The best order of 8 unequal ions in a linear harmonic trap

8 classical particles move on the x axis: 4 of kind A (charge q = 1, trap energy 0.5x² + 0.1x), 1 of kind B (charge q = 2, trap energy x² − x), 1 of kind C (charge q = 3, trap energy 1.5x² − 0.3x) and 2 of kind D (charge q = 3, trap energy 1.5x² − 1.5x). A pair at distance r adds qq′/r. Find the order in the ground state, and enclose its energy E₀.

Bounds, including the cost of other orders, are rounded outwards (lower ones down, upper ones up), and the closest rival's energy down and its slack up. Percentages come from the printed bounds.

In a fixed order each pair energy is convex in x′ − x, so it lies above its tangent at trial positions, a constant force qq′/r². The particles then decouple. With G the net force on one from the others and the linear term, minimizing kx²/2 − Gx, where k = q, gives E ≥ E_trial − Σ (kx − G)²/(2k) for that whole order. Take AAAACDDB at −3.34, −2.59, −1.95, −1.36, −0.48, 0.74, 1.97, 3.23. For each later particle, a row gives the distance, the pair energy and the force on that particle.
A₁ | 0.75, 1.333, 1.778 | 1.39, 0.719, 0.518 | 1.98, 0.505, 0.255 | 2.86, 1.049, 0.367 | 4.08, 0.735, 0.18 | 5.31, 0.565, 0.106 | 6.57, 0.304, 0.046
A₂ | 0.64, 1.563, 2.441 | 1.23, 0.813, 0.661 | 2.11, 1.422, 0.674 | 3.33, 0.901, 0.271 | 4.56, 0.658, 0.144 | 5.82, 0.344, 0.059
A₃ | 0.59, 1.695, 2.873 | 1.47, 2.041, 1.388 | 2.69, 1.115, 0.415 | 3.92, 0.765, 0.195 | 5.18, 0.386, 0.075
A₄ | 0.88, 3.409, 3.874 | 2.1, 1.429, 0.68 | 3.33, 0.901, 0.271 | 4.59, 0.436, 0.095
C₅ | 1.22, 7.377, 6.047 | 2.45, 3.673, 1.499 | 3.71, 1.617, 0.436
D₆ | 1.23, 7.317, 5.949 | 2.49, 2.41, 0.968
D₇ | 1.26, 4.762, 3.779
particle | G | kx | slack
A₁ | −3.35 | −3.34 | 5.0×10⁻⁵
A₂ | −2.572 | −2.59 | 0.00016
A₃ | −2.087 | −1.95 | 0.0094
A₄ | −1.231 | −1.36 | 0.0083
C₅ | −1.379 | −1.44 | 0.00062
D₆ | 2.176 | 2.22 | 0.00032
D₇ | 5.885 | 5.91 | 0.00010
B₈ | 6.458 | 6.46 | 1.0×10⁻⁶
The rows' pair energies sum to 5.21 + 5.701 + 6.002 + 6.175 + 12.667 + 9.727 + 4.762, and the trap adds 21.104. The minimum for AAAACDDB is therefore in [71.329, 71.349].

trial for AAAACDDB | lower | upper | gap/E₀
equal spacing 0.9 from −3.65, matched to the equilibrium | 44 | 76 | 45%
equilibrium rounded to 0.1 | 70.71 | 71.42 | 1.0%
equilibrium rounded to 0.01 | 71.329 | 71.349 | 0.028%
equilibrium rounded to 0.001 | 71.347522 | 71.347617 | 0.00013%

The closest rival, AAACADDB, taken at −3.31, −2.55, −1.89, −0.97, −0.12, 0.76, 1.98, 3.23, has the unbalanced forces 0.002, 0.035, 0.014, −0.03, 0.027, −0.047, −0.065, 0.065, so it can't go below its energy less its slack, 71.619 − 0.004 = 71.615. Certifying all 840 orders at their equilibria, in interval arithmetic, took 1.9 s. The table has the lowest 14 and the highest two.
rank | order | spacings | E, at least
1 | AAAACDDB | 0.75, 0.64, 0.60, 0.88, 1.22, 1.23, 1.26 | 71.347609
2 | AAACADDB | 0.76, 0.66, 0.92, 0.85, 0.88, 1.22, 1.26 | 71.618
3 | AAAACDBD | 0.75, 0.64, 0.60, 0.88, 1.21, 1.07, 1.17 | 71.747
4 | AAAACBDD | 0.75, 0.63, 0.60, 0.87, 1.05, 1.05, 1.34 | 71.850
5 | AAACADBD | 0.76, 0.66, 0.92, 0.85, 0.87, 1.06, 1.17 | 72.024
6 | AACAADDB | 0.79, 1.00, 0.83, 0.56, 0.85, 1.21, 1.26 | 72.153
7 | AAACABDD | 0.76, 0.66, 0.91, 0.83, 0.73, 1.04, 1.33 | 72.172
8 | AAACDADB | 0.76, 0.66, 0.93, 1.21, 0.82, 0.89, 1.25 | 72.35
9 | AACAADBD | 0.78, 1.00, 0.83, 0.56, 0.85, 1.05, 1.17 | 72.56
10 | AACAABDD | 0.78, 0.99, 0.83, 0.55, 0.71, 1.03, 1.33 | 72.72
11 | AAACBADD | 0.76, 0.66, 0.92, 1.04, 0.69, 0.86, 1.33 | 72.73
12 | AAAADCDB | 0.75, 0.64, 0.60, 0.89, 1.14, 1.25, 1.27 | 72.76
13 | AACADADB | 0.79, 1.00, 0.86, 0.87, 0.82, 0.89, 1.25 | 72.78
14 | AAACDABD | 0.76, 0.66, 0.93, 1.20, 0.81, 0.75, 1.16 | 72.79
839 | DBDAAAAC | 1.11, 0.98, 0.72, 0.48, 0.49, 0.53, 0.88 | 86.00
840 | DDBAAAAC | 1.26, 0.94, 0.60, 0.48, 0.49, 0.52, 0.88 | 86.29
The first equilibrium's energy is at most 71.347610. So 71.347609 ≤ E₀ ≤ 71.347610, and the ground state is AAAACDDB. Any other order costs at least 0.27 more, about 0.38% of E₀.